H₂⁺ at a bond length of 4 in a spheroidal cavity: a lower bound from the local energy, built term by term

An electron moves around two fixed nuclei on the z axis: A, of charge 1, at z = −2, and B, of charge 1, at z = 2. Its distances are a from A and b from B. A hard wall confines it to a + b ≤ 20. E is the ground-state energy. In atomic units, without the constant Coulomb energy between A and B,
  H = −∇²/2 + V, with V = −1/a − 1/b.
A large variational calculation gives E ≈ −0.796084 (computed). The task is to prove a lower bound without a basis set.

Use the prolate spheroidal coordinates λ = (a + b)/4 and μ = (a − b)/4, and let p = λ² − μ², so that 1 ≤ λ ≤ 5, −1 ≤ μ ≤ 1 and V = −λ/p. The lowest state is unique and has no nodes, so it is a function of λ and μ that is even in μ. With Δ = ∇²,
  |∇λ|² = (λ² − 1)/(4p), |∇μ|² = (1 − μ²)/(4p), ∇λ·∇μ = 0, Δλ = λ/(2p), Δμ = −μ/(2p).

The local energy of φ = exp(−S) is
  W = Hφ/φ = V + ΔS/2 − |∇S|²/2.
For any state ψ of this form, integration by parts gives ⟨ψ|H − W|ψ⟩ = ∫|∇ψ − ψ∇φ/φ|²/2 ≥ 0, so E ≥ inf W (Barta's inequality). Here S must be finite inside the region. It may have cusps, but no kink across a surface, which would add a delta function to W. W is concave in the coefficients of S, so optimizing them is a convex problem with one constraint for each configuration, and only a few constraints are active. Adding a multiple of f to S changes W at the rate Δf/2 − ∇S·∇f. It can raise the best bound by at most its coefficient times the sum of these rates, weighted by the active constraints' Lagrange multipliers. Limits are for ε → 0⁺. Where W diverges, the constraint is that its leading coefficient is not negative, and the rates are those of that coefficient. The rates use the printed coefficients. Multipliers and optimized values are only computed. The multipliers add up to 1, apart from those where W diverges, and negligible ones are left out. “Proved” means that W ≥ the bound, with its denominators cleared, was verified rigorously for all configurations by Bernstein subdivision. Proved bounds are rounded down, and the gaps and their percentages come from the bounds and E as printed.

Start with S = αλ + β ln(5 − λ), for which
  W = (α − 4)λ/(4p) − βλ/(4p(5 − λ)) − β(λ² − 1)/(8p(5 − λ)²) − (α − β/(5 − λ))²(λ² − 1)/(8p).
With β = 0 and α = 4, E ≥ −2 is proved, which leaves a gap of 1.2 to the computed E.
At the optimum, the active constraints are:
  (1) λ = 1.5, μ = 1 (on the axis, 1.0 from B): W = −α²/8 + αβ/14 − β²/98 + 3α/10 − 47β/490 − 6/5, multiplier 1
  (2) λ = 1 + ε, μ = 1 (at B): εW → α/8 − β/32 − 1/2, multiplier 5.6
  (3) λ = 5 − ε, μ = 0 (at the wall, in the midplane): ε²W → −3β²/25 − 3β/25, multiplier 0.12

Each new term comes from a scan of simple ones, with constants sized from the variational wave function. Every candidate in turn is added, with all the coefficients roughly optimized, and one is picked by how much of the gap it closes, with a penalty for a long Δf. The other candidates shown are sampled afterwards, favouring those that gain, but leaving out any that beat it or nearly tie. Pairs of the candidates shown are tried too, though some may be skipped. A pair is kept only if it looks clearly better than those tried that include the term picked and have no tiny coefficient. The search also tries dropping a term that it added earlier, or changing any constant in it. These tries are reported only when they are adopted.

Round 1. About 30 candidates are tried for a term γf, including these:
  f = ln(3 − μ²), Δf = (2(3μ² − 1)/(3 − μ²) + 4(μ⁴ − μ²)/(3 − μ²)²)/(4p).
  f = μ²/(0.5 + μ²), Δf = (1 − 9μ² + 2μ⁴)/((1 + 2μ²)³(λ² − μ²)).
  f = μ⁶, Δf = 3(5μ⁴ − 7μ⁶)/(2p).
  f = μ², Δf = (1 − 3μ²)/(2p).
  f = μ²/(1 + μ²), Δf = (2(1 − 3μ²)/(1 + μ²) + 2(7μ⁴ − 5μ²)/(1 + μ²)² + 8(μ⁴ − μ⁶)/(1 + μ²)³)/(4p).
With all the coefficients optimized again:
  f | rates at (1), (2), (3) | weighted sum | best γ | bound
  ln(3 − μ²) | 0.2, 0.13, 0 | 0.93 | 2.2 | −0.91
  μ²/(0.5 + μ²) | −0.089, −0.056, 0 | −0.40 | −2.1 | −1.28
  μ⁶ | −1.2, −0.75, 0 | −5.4 | −0.34 | −1.14
  μ² | −0.4, −0.25, 0 | −1.8 | −0.95 | −0.85
  μ²/(1 + μ²) | −0.1, −0.063, 0 | −0.45 | −2.7 | −1.02
Keep μ², so that S = αλ + β ln(5 − λ) + γμ².
With γ = −1, β = −0.1 and α = 2.3, E ≥ −0.857 is proved, which leaves a gap of 0.061.
At the optimum, the active constraints are:
  (1) λ = 1.23, μ = 0.8 (0.86 from B): multiplier 0.991
  (2) λ = 4.5, μ = 1 (on the axis, 7.0 from B): multiplier 0.009
Constraint (2) lies on μ = 1, where
  W = −βλ/(4(5 − λ)(λ² − 1)) − β/(8(5 − λ)²) − γ/(2(λ² − 1)) + (α − 4)λ/(4(λ² − 1)) − (α − β/(5 − λ))²/8.

Round 2. About 25 candidates are tried for a term δf, including these:
  f = ln(3 − μ²).
  f = ln(5 + λ²), Δf = (2(3λ² − 1)/(5 + λ²) + 4(λ² − λ⁴)/(5 + λ²)²)/(4p).
  f = μ²/(0.2 + μ²), Δf = (2(1 − 3μ²)/(0.2 + μ²) + 2(7μ⁴ − 5μ²)/(0.2 + μ²)² + 8(μ⁴ − μ⁶)/(0.2 + μ²)³)/(4p).
  f = μ²/(1 + μ²).
With all the coefficients optimized again:
  f | rates at (1), (2) | weighted sum | best δ | bound
  ln(3 − μ²) | −0.024, 0.013 | −0.024 | −1.7 | −0.824
  ln(5 + λ²) | 0.016, −0.21 | 0.014 | 0.61 | −0.847
  μ²/(0.2 + μ²) | −0.089, −0.0036 | −0.088 | −0.14 | −0.842
  μ²/(1 + μ²) | −0.060, −0.0065 | −0.060 | −0.73 | −0.813
Keep μ²/(1 + μ²), so that S = αλ + β ln(5 − λ) + γμ² + δμ²/(1 + μ²).
With δ = −0.73, γ = −0.74, β = −0.2 and α = 2.2, E ≥ −0.8134 is proved, which leaves a gap of 0.017.
At the optimum, the active constraints are:
  (1) λ = 1.241, μ = 0.84 (0.80 from B): multiplier 0.672
  (2) λ = 1.24, μ = 0 (in the midplane): multiplier 0.32
  (3) λ = 4.6, μ = 0 (in the midplane): multiplier 0.008
Constraint (2) lies on μ = 0, where
  W = (γ + δ)/(4λ²) + (α − 4)/(4λ) − β/(4λ(5 − λ)) − β(λ² − 1)/(8λ²(5 − λ)²) − (α − β/(5 − λ))²(λ² − 1)/(8λ²).

Round 3. About 25 candidates are tried for a term ηf, including these:
  f = μ⁴/λ², Δf = 3(2μ²/λ² − μ⁴/λ⁴ − 3μ⁴/λ²)/(2p).
  f = μ⁴, Δf = (3μ² − 5μ⁴)/p.
  f = λ/(1 + λ), Δf = 1/(2(1 + λ)²(λ² − μ²)).
  f = λ⁴, Δf = (5λ⁴ − 3λ²)/p.
  f = ln(1.5 − μ²), Δf = (2(3μ² − 1)/(1.5 − μ²) + 4(μ⁴ − μ²)/(1.5 − μ²)²)/(4p).
With all the coefficients optimized again:
  f | rates at (1), (2), (3) | weighted sum | best η | bound
  μ⁴/λ² | 0.18, 0, 0 | 0.12 | 0.033 | −0.8092
  μ⁴ | 0.12, 0, 0 | 0.081 | 0.088 | −0.8052
  λ/(1 + λ) | −0.013, −0.0068, −0.020 | −0.011 | −0.66 | −0.8057
  λ⁴ | 1.6, 0.84, −200 | −0.26 | −0.0015 | −0.8125
  ln(1.5 − μ²) | −0.087, −0.11, −0.0079 | −0.094 | −0.056 | −0.8082
Keep μ⁴, so that S = αλ + β ln(5 − λ) + γμ² + δμ²/(1 + μ²) + ημ⁴.
With η = 0.09, δ = −0.46, γ = −0.963, β = −0.2 and α = 2.19, E ≥ −0.8054 is proved, which leaves a gap of 0.0093.
At the optimum, the active constraints are:
  (1) λ = 1.243, μ = 0.72 (1.0 from B): multiplier 0.622
  (2) λ = 1.24, μ = 0 (in the midplane): multiplier 0.24
  (3) λ = 1.24, μ = 1 (on the axis, 0.48 from B): multiplier 0.13
  (4) λ = 4.6, μ = 1 (on the axis, 7.2 from B): multiplier 0.008

Round 4. About 17 candidates are tried for a term ζf, including these:
  f = ln(1.2 − μ²), Δf = (2(3μ² − 1)/(1.2 − μ²) + 4(μ⁴ − μ²)/(1.2 − μ²)²)/(4p).
  f = ln(5 + λ² − μ²), Δf = (4(λ² − μ² − λ⁴ + μ⁴)/(5 + λ² − μ²)² − 2(2 − 3λ² − 3μ²)/(5 + λ² − μ²))/(4p).
  f = λ⁴.
  f = ln(5 + λ²).
With all the coefficients optimized again:
  f | rates at (1), (2), (3), (4) | weighted sum | best ζ | bound
  ln(1.2 − μ²) | −0.44, −0.14, 4.7, 0.12 | 0.30 | 0.0046 | −0.8045
  ln(5 + λ² − μ²) | −0.011, −0.016, 0.20, −0.23 | 0.013 | 0.38 | −0.8021
  λ⁴ | 1.3, 0.85, 2.4, −210 | −0.36 | −0.0015 | −0.8049
  ln(5 + λ²) | 0.013, 0.0092, 0.026, −0.22 | 0.012 | 0.66 | −0.7980
Keep ln(5 + λ²), so that S = αλ + β ln(5 − λ) + γμ² + δμ²/(1 + μ²) + ημ⁴ + ζ ln(5 + λ²).
With ζ = 0.66, η = 0.09, δ = −0.4507, γ = −0.9587, β = −0.19 and α = 1.95, E ≥ −0.79806 is proved, which leaves a gap of 0.0020.
At the optimum, the active constraints are:
  (1) λ = 1.415, μ = 0.72 (1.4 from B): multiplier 0.757
  (2) λ = 1, μ = 0 (between A and B, in the midplane): W = α/4 − β/16 + γ/4 + δ/4 + ζ/12 − 1, multiplier 0.12
  (3) λ = 1.4, μ = 0 (in the midplane): multiplier 0.07
  (4) λ = 1, μ = 0.72 (between A and B, 0.56 from B): multiplier 0.05
  (5) λ = 4.57, μ = 1 (on the axis, 7.1 from B): multiplier 0.003
  (6) λ = 1 + ε, μ = 1 (at B): εW → α/8 − β/32 − γ/4 − δ/16 + ζ/24 − η/2 − 1/2, multiplier 0.47
Constraint (4) lies on λ = 1, where
  W = γ/4 + 3ημ²/2 + δ/(4(1 + μ²)) − δμ²/(2(1 + μ²)(1 − μ²)) − 5δμ²/(4(1 + μ²)²) + δμ⁴/(2(1 + μ²)²(1 − μ²)) + δμ⁴/(1 + μ²)³ + (12α − 3β + 4ζ − 48)/(48(1 − μ²)) − γμ²/(2(1 − μ²)) − ημ⁴/(1 − μ²) − (2γμ + 4ημ³ + 2δμ/(1 + μ²) − 2δμ³/(1 + μ²)²)²/8.

Round 5. About 12 candidates are tried for a term κf, including these:
  f = μ²/λ, Δf = (1/λ − μ²/λ³ − 3μ²/λ)/(2p).
  f = ln(1.2 − μ²).
  f = ln(0.5 + λ² − μ²), Δf = (4(λ² − μ² − λ⁴ + μ⁴)/(0.5 + λ² − μ²)² − 2(2 − 3λ² − 3μ²)/(0.5 + λ² − μ²))/(4p).
  f = μ²/(0.2 + μ²).
  f = 1/(1.3 + μ) + 1/(1.3 − μ), Δf = (2μ/(1.3 + μ)² + 2(1 − μ²)/(1.3 + μ)³ − 2μ/(1.3 − μ)² + 2(1 − μ²)/(1.3 − μ)³)/(4p).
  f = μ²/(0.5 + λ), Δf = (2(1 − 3μ²)/(0.5 + λ) − 2λμ²/(0.5 + λ)² + 2μ²(λ² − 1)/(0.5 + λ)³)/(4p).
With all the coefficients optimized again:
  f | rates at (1), (2), (3), (4), (5), (6) | weighted sum | best κ | bound
  μ²/λ | 0.13, 0.25, 0.091, −0.0074, 0.026, −0.38 | −0.044 | no gain (meaning under about 1% of what is left to gain)
  ln(1.2 − μ²) | −0.31, −0.21, −0.11, −0.94, 0.13, 1.3 | 0.30 | 0.0047 | −0.79736
  ln(0.5 + λ² − μ²) | −0.36, 0.17, −0.19, 0.52, −0.28, 1 | 0.23 | no gain
  μ²/(0.2 + μ²) | −0.058, 1.3, 0.64, −0.18, −0.0035, −0.035 | 0.13 | 0.0081 | −0.79736
  1/(1.3 + μ) + 1/(1.3 − μ) | 0.43, 0.23, 0.12, 1.3, −0.14, −1.4 | −0.23 | −0.0065 | −0.79720
  μ²/(0.5 + λ) | 0.077, 0.17, 0.067, 0.055, 0.020, −0.22 | −0.017 | no gain
Keep 1/(1.3 + μ) + 1/(1.3 − μ), so that S = αλ + β ln(5 − λ) + γμ² + δμ²/(1 + μ²) + ημ⁴ + ζ ln(5 + λ²) + κ(1/(1.3 + μ) + 1/(1.3 − μ)).
With κ = −0.006, ζ = 0.66, η = 0.116, δ = −0.406, γ = −0.993, β = −0.19 and α = 1.9481, E ≥ −0.79723 is proved, which leaves a gap of 0.0011.
At the optimum, the active constraints are:
  (1) λ = 1.414, μ = 0.64 (1.5 from B): multiplier 0.634
  (2) λ = 1.42, μ = 0 (in the midplane): multiplier 0.27
  (3) λ = 1, μ = 0.94 (between A and B, 0.12 from B): multiplier 0.05
  (4) λ = 1, μ = 0.64 (between A and B, 0.72 from B): multiplier 0.04
  (5) λ = 4.56, μ = 1 (on the axis, 7.1 from B): multiplier 0.003
  (6) λ = 1.4, μ = 0.94 (0.92 from B): multiplier 0.003

Round 6. Try other constants in the term ln(5 + λ²), written as ln(k + λ²):
  k = 10: −0.79690
  k = 30: −0.79886
Keep k = 10, so that S = αλ + β ln(5 − λ) + γμ² + δμ²/(1 + μ²) + ημ⁴ + ζ ln(10 + λ²) + κ(1/(1.3 + μ) + 1/(1.3 − μ)).
With κ = −0.006, ζ = 0.98, η = 0.116, δ = −0.405, γ = −0.99296, β = 0 and α = 2.0406, E ≥ −0.79694 is proved, which leaves a gap of 0.00086.
At the optimum, the active constraints are:
  (1) λ = 1.155, μ = 0.64 (1.0 from B): multiplier 0.37
  (2) λ = 1.156, μ = 0.94 (0.43 from B): multiplier 0.19
  (3) λ = 1.918, μ = 0.64 (2.6 from B): multiplier 0.17
  (4) λ = 1.16, μ = 0 (in the midplane): multiplier 0.14
  (5) λ = 1.9, μ = 0 (in the midplane): multiplier 0.13
  (6) λ = 5 − ε, μ = 0 (at the wall, in the midplane): ε²W → −3β²/25 − 3β/25, multiplier 0.0026

Round 7. About 11 candidates are tried for a term νf, including these:
  f = ln(5 + λ² − μ²).
  f = 1/λ, Δf = −1/(2λ³p).
  f = ln(0.5 + λ² − μ²).
  f = μ²/(0.2 + μ²).
With all the coefficients optimized again:
  f | rates at (1), (2), (3), (4), (5), (6) | weighted sum | best ν | bound
  ln(5 + λ² − μ²) | 0.0089, 0.24, −0.16, 0.0027, −0.13, 0 | 0.0052 | no gain
  1/λ | −0.024, −0.046, 0.12, −0.012, 0.11, 0 | 0.015 | 0.020 | −0.79668
  ln(0.5 + λ² − μ²) | −0.102, 0.798, −0.405, −0.0266, −0.315, 0 | 0.00036 | no gain
  μ²/(0.2 + μ²) | −0.11, −0.16, −0.030, 0.93, 0.35, 0 | 0.10 | 0.0044 | −0.79663
Keep μ²/(0.2 + μ²), so that S = αλ + β ln(5 − λ) + γμ² + δμ²/(1 + μ²) + ημ⁴ + ζ ln(10 + λ²) + κ(1/(1.3 + μ) + 1/(1.3 − μ)) + νμ²/(0.2 + μ²).
With ν = 0.004, κ = −0.0045, ζ = 0.98, η = 0.104, δ = −0.449, γ = −0.9662, β = 0 and α = 2.04, E ≥ −0.79665 is proved, which leaves a gap of 0.00057.

In all, S = 2.04λ − 0.9662μ² − 0.449μ²/(1 + μ²) + 0.104μ⁴ + 0.98 ln(10 + λ²) − 0.0045(1/(1.3 + μ) + 1/(1.3 − μ)) + 0.004μ²/(0.2 + μ²)
gives E ≥ −0.79665. The gap is 0.047% of the first one. Optimized, all the terms give −0.79663, and leaving out one that was added earlier would give:
  without μ²: −0.8095
  without μ²/(1 + μ²): −0.8000
  without μ⁴: −0.7991
  without ln(10 + λ²): −0.8041
  without 1/(1.3 + μ) + 1/(1.3 − μ): −0.79706